Quantum free energy of a well with a radial sextic term at T = 1

With ħ and Boltzmann's constant 1, H = (p_x² + p_y²)/2 + V on the whole plane, and V = (1/2)(x² + y²)³. Bound F = −T ln Z, where Z = tr e^(−H/T).

Bounds are rounded outwards (lower ones down, upper ones up), and the gaps between them come from the printed numbers, unless stated otherwise.

Expanded, V = (1/2)x⁶ + (3/2)x⁴y² + (3/2)x²y⁴ + (1/2)y⁶.

Take a Gaussian state centred at 0 with covariances [3/11, 0; 0, 3/11] in position and [4/3, 0; 0, 4/3] in momentum. By Wick, ⟨x⁶⟩ = 405/1331, ⟨x⁴y²⟩ = 81/1331, ⟨x²y⁴⟩ = 81/1331 and ⟨y⁶⟩ = 405/1331, so ⟨H⟩ = 4/3 + 405/2662 + 243/2662 + 243/2662 + 405/2662 = 7268/3993. The covariances' product has eigenvalues (n + ½)² = 4/11, 4/11, and those Bose occupations give the entropy S = Σ[(n + 1)ln(n + 1) − n ln n] ≈ 0.6846. Any state has ⟨H⟩ − TS ≥ F (Gibbs–Bogoliubov), so F ≤ 1.1356.

Oscillator states |n,m⟩ of frequencies 7/3 and 7/3 have ⟨H⟩ ≈ 0.098397n³ + 0.17711n²m + 0.17711nm² + 0.098397m³ + 0.23615n² + 0.35423nm + 0.23615m² + 1.5406n + 1.5406m + 1.4028, whose lowest values are 1.403, 3.278, 3.278, 5.862, 6.216, 6.216. By Peierls's inequality their Boltzmann factors sum to at most Z, so all those with n, m ≤ 17 together give F ≤ 1.1139.

From below, V = (32/27)x² + (32/27)y² − 512/729 + P with P = ((1/2)x² + (1/2)y² + 8/9)(x² + y² − 8/9)² ≥ 0. Dropping P lowers every level, and leaves a harmonic well with floor −512/729 and ω² = 64/27, 64/27. The floor plus Σ T ln(2 sinh(ω/2T)), about −0.70233 + 0.52841 + 0.52841, gives F ≥ 0.3544.

Golden–Thompson, tr e^(A+B) ≤ tr e^A e^B, puts F above its classical value: Z ≤ (T/2π) ∫e^(−V/T). The first factor is 0.15915, and interval arithmetic puts the integral at most 3.5347, so F ≥ 0.5752.

Jensen's inequality for paths about their centroid (Feynman–Hibbs) smears V with variance 1/(12T) = 1/12 into (1/2)x⁶ + (3/2)x⁴y² + (3/2)x²y⁴ + (1/2)y⁶ + (3/4)x⁴ + (3/2)x²y² + (3/4)y⁴ + (1/4)x² + (1/4)y² + 1/72. The same formula then bounds Z from below, with an integral of at least 2.20658, so F ≤ 1.0465.

Another split, picked for its gap in a larger basis, is V = (75/8)x² + (75/8)y² − 125/8 + P with P = ((1/2)x² + (1/2)y² + 5/2)(x² + y² − 5/2)². Now keep P, and let Π project on the harmonic well's states of few quanta. The levels of ΠHΠ bound F from above. Replacing P by the smaller PΠ(ΠPΠ)⁻¹ΠP (Bazley–Fox) bounds it from below, and changes only finitely many harmonic levels, so the rest sum exactly. Gaps are relative to the estimated mean energy above V's minimum, Δ ≈ 1.88.
quanta | states | F ≥ | F ≤ | gap/Δ | time
1 | 3 | −3.954 | 2.016 | 318% | <0.01 s
2 | 6 | −0.693 | 1.339 | 108% | <0.01 s
4 | 15 | 0.969 | 1.037 | 3.6% | <0.01 s
6 | 28 | 0.9948 | 0.9987 | 0.21% | <0.01 s
8 | 45 | 0.9954 | 0.9971 | 0.090% | 0.01 s
12 | 91 | 0.995735 | 0.995785 | 0.0027% | 0.03 s
16 | 153 | 0.9957430 | 0.9957449 | 0.00010% | 0.07 s
22 | 276 | 0.9957432 | 0.9957434 | 1.1×10⁻⁵% | 0.2 s
With 28 states the first levels lie in [1.304, 1.307], [3.147, 3.154], [3.147, 3.154], [5.40, 5.43], [5.40, 5.43], [5.96, 6.00]. With the first split, 45 states would leave an unrounded gap of 1.4% of Δ. That split's harmonic bound beats the first row's lower bound.

These are the bounds on F over a range of temperatures, with each simple method's parameters chosen anew.
T | harmonic: F ≥ | classical: F ≥ | 276 states | Gaussian: F ≤ | Peierls: F ≤ | Hibbs: F ≤
2 | −1.379 | −0.698 | [−0.357, −0.356] | −0.036 | −0.142 | −0.338
1 | 0.354 | 0.575 | [0.995, 0.996] | 1.136 | 1.114 | 1.047
1/2 | 0.809 | 0.749 | [1.280, 1.281] | 1.360 | 1.360 | 1.434
1/4 | 0.874 | 0.605 | [1.304, 1.305] | 1.375 | 1.375 | 2.122